Critical couplings of the tail 1/r³ + 1/r⁵ outside a hard core, from Birman–Schwinger traces

In the continuum in three dimensions, H = −∇² − g v(r) (ħ = 1, mass ½), with v(r) = 1/r³ + 1/r⁵ outside a hard core at r = 1, where the wavefunction vanishes. Bound states with ℓ = 0 appear at couplings g₁ < g₂ < …. Bound the first two from the sums Tₙ = Σⱼ gⱼ⁻ⁿ, then repeat for ℓ = 1 and for ℓ = 2.

Bounds are rounded outwards (lower ones down, upper ones up). Percentages come from the printed numbers.

At zero energy the decaying radial function is f/r, with f″ = −g v f and f(∞) = 1. It fits the core when the Jost function D(g) = f(1) vanishes. In f = Σ(−g)ⁿfₙ, with f₀ = 1, the step from v fₙ to fₙ₊₁ turns r^(−p) into r^(2−p)/((p − 2)(p − 1)). With D = Σ(−g)ⁿdₙ:

v f₀ = 1/r³ + 1/r⁵
f₁ = 1/(2r) + 1/(12r³)
d₁ = 1/2 + 1/12 = 7/12 ≈ 0.5833333
v f₁ = 1/(2r⁴) + 7/(12r⁶) + 1/(12r⁸)
f₂ = 1/(12r²) + 7/(240r⁴) + 1/(504r⁶)
d₂ = 1/12 + 7/240 + 1/504 = 577/5040 ≈ 0.1144841
v f₂ = 1/(12r⁵) + 9/(80r⁷) + 157/(5040r⁹) + 1/(504r¹¹)
f₃ = 1/(144r³) + 3/(800r⁵) + 157/(282240r⁷) + 1/(45360r⁹)
d₃ = 1/144 + 3/800 + 157/282240 + 1/45360 = 143173/12700800 ≈ 0.01127275
d₄ = 830759/1245404160, d₅ ≈ 0.00002633837, d₆ ≈ 7.432150×10⁻⁷

Decimals are shown rounded, and later steps use unrounded values. D is the determinant Π(1 − g/gⱼ) of a positive kernel, so T₁ = d₁, T₂ = d₁T₁ − 2d₂, and so on by Newton's identities:

T₂ = 49/144 − 577/2520 = 187/1680 ≈ 0.1113095
T₃ = 187/2880 − 577/8640 + 143173/4233600 = 15037/470400 ≈ 0.03196641
T₄ = 15037/806400 − 107899/8467200 + 143173/21772800 − 830759/311351040 = 4454917/454053600 ≈ 0.009811434
T₅ ≈ 0.003061028, T₆ ≈ 0.0009593506

Positivity means Tₙ^(−1/n) < g₁ < Tₙ₋₁/Tₙ. By Bonferroni's inequalities, the first zero of D cut off at order n is a lower bound for odd n and an upper one for even n. A validated node count gives 3.184661 < g₁ < 3.184662, and brackets give each printed bound's relative error, from the middle of that interval.

n | Tₙ^(−1/n) | Tₙ₋₁/Tₙ | zero at order n
1 | 1.71 (46%) | none | 1.71 (46%)
2 | 2.99 (6.1%) | 5.25 (65%) | none
3 | 3.150 (1.1%) | 3.49 (9.6%) | 2.88 (9.6%)
4 | 3.1773 (0.23%) | 3.259 (2.3%) | 3.259 (2.3%)
5 | 3.1829 (0.055%) | 3.206 (0.67%) | 3.1788 (0.18%)
6 | 3.18422 (0.014%) | 3.1908 (0.19%) | 3.18507 (0.013%)

Four traces also define a 2×2 Ritz problem, (T₁ − gT₂)(T₃ − gT₄) = (T₂ − gT₃)², or g² − 30.81892g + 89.06554 = 0. Its roots G₁ ≈ 3.228084 and G₂ ≈ 27.591 give g₁ ≤ 3.229, 1.7 times closer than T₃/T₄, and g₂ ≤ 27.6. Taking G₂⁻⁴ ≈ 1.73×10⁻⁶ out of T₄ raises that trace's bound from 3.17736 to g₁ ≥ 3.17750, which removes 1.9% of its error. Taking G₁⁻² ≈ 0.095964 out of T₂ gives g₂ ≥ 8.0, which is 23% below the node count's g₂ ≈ 10.427.

For ℓ = 1, the divisor is (p − 2)(p + 1):
v f₀ = 1/r³ + 1/r⁵
f₁ = 1/(4r) + 1/(18r³)
d₁ = 1/4 + 1/18 = 11/36 ≈ 0.3055556
v f₁ = 1/(4r⁴) + 11/(36r⁶) + 1/(18r⁸)
f₂ = 1/(40r²) + 11/(1008r⁴) + 1/(972r⁶)
d₂ = 1/40 + 11/1008 + 1/972 = 5027/136080 ≈ 0.03694150
v f₂ = 1/(40r⁵) + 181/(5040r⁷) + 325/(27216r⁹) + 1/(972r¹¹)
f₃ = 1/(720r³) + 181/(201600r⁵) + 65/(381024r⁷) + 1/(104976r⁹)
d₃ = 1/720 + 181/201600 + 65/381024 + 1/104976 ≈ 0.002466825
d₄ ≈ 0.0001055291
T₂ = 121/1296 − 5027/68040 = 2651/136080 ≈ 0.01948119
T₃ = 29161/4898880 − 55297/4898880 + 2537783/342921600 = 708263/342921600 ≈ 0.002065379
T₄ ≈ 0.0006310880 − 0.0007196644 + 0.0007537522 − 0.0004221163 ≈ 0.0002430595
Then g² − 72.51719g + 536.0592 = 0, so 8.009 ≤ g₁ ≤ 8.36 and, from T₃, 14.1 ≤ g₂ ≤ 64.2.

For ℓ = 2, the divisor is (p − 2)(p + 3):
v f₀ = 1/r³ + 1/r⁵
f₁ = 1/(6r) + 1/(24r³)
d₁ = 1/6 + 1/24 = 5/24 ≈ 0.2083333
v f₁ = 1/(6r⁴) + 5/(24r⁶) + 1/(24r⁸)
f₂ = 1/(84r²) + 5/(864r⁴) + 1/(1584r⁶)
d₂ = 1/84 + 5/864 + 1/1584 = 1219/66528 ≈ 0.01832311
v f₂ = 1/(84r⁵) + 107/(6048r⁷) + 61/(9504r⁹) + 1/(1584r¹¹)
f₃ = 1/(2016r³) + 107/(302400r⁵) + 61/(798336r⁷) + 1/(199584r⁹)
d₃ = 1/2016 + 107/302400 + 61/798336 + 1/199584 = 18587/19958400 ≈ 0.0009312871
d₄ = 44263/1411458048
T₂ = 25/576 − 1219/33264 = 899/133056 ≈ 0.006756554
T₃ = 4495/3193344 − 6095/1596672 + 18587/6652800 = 10223/26611200 ≈ 0.0003841616
T₄ ≈ 0.00008003366 − 0.00012380109 + 0.00019401814 − 0.00012543908 ≈ 0.00002481163
Then g² − 128.2828g + 1713.905 = 0, so 14.16 ≤ g₁ ≤ 15.15 and, from T₃, 21.7 ≤ g₂ ≤ 113.2.

In these two cases node counts give g₁ ≈ 8.0717 and 14.368, and g₂ ≈ 19.667 and 30.545, so g₂/g₁ goes from 3.27 to 2.44 and 2.13. Bargmann's 1/T₁ now falls short of g₁ by 59% and 67%, and T₂^(−1/2) by 11% and 15%. These intervals don't order the second ℓ = 0 level and the first ℓ = 2 level, which the node count puts at g ≈ 10.427 and 14.368.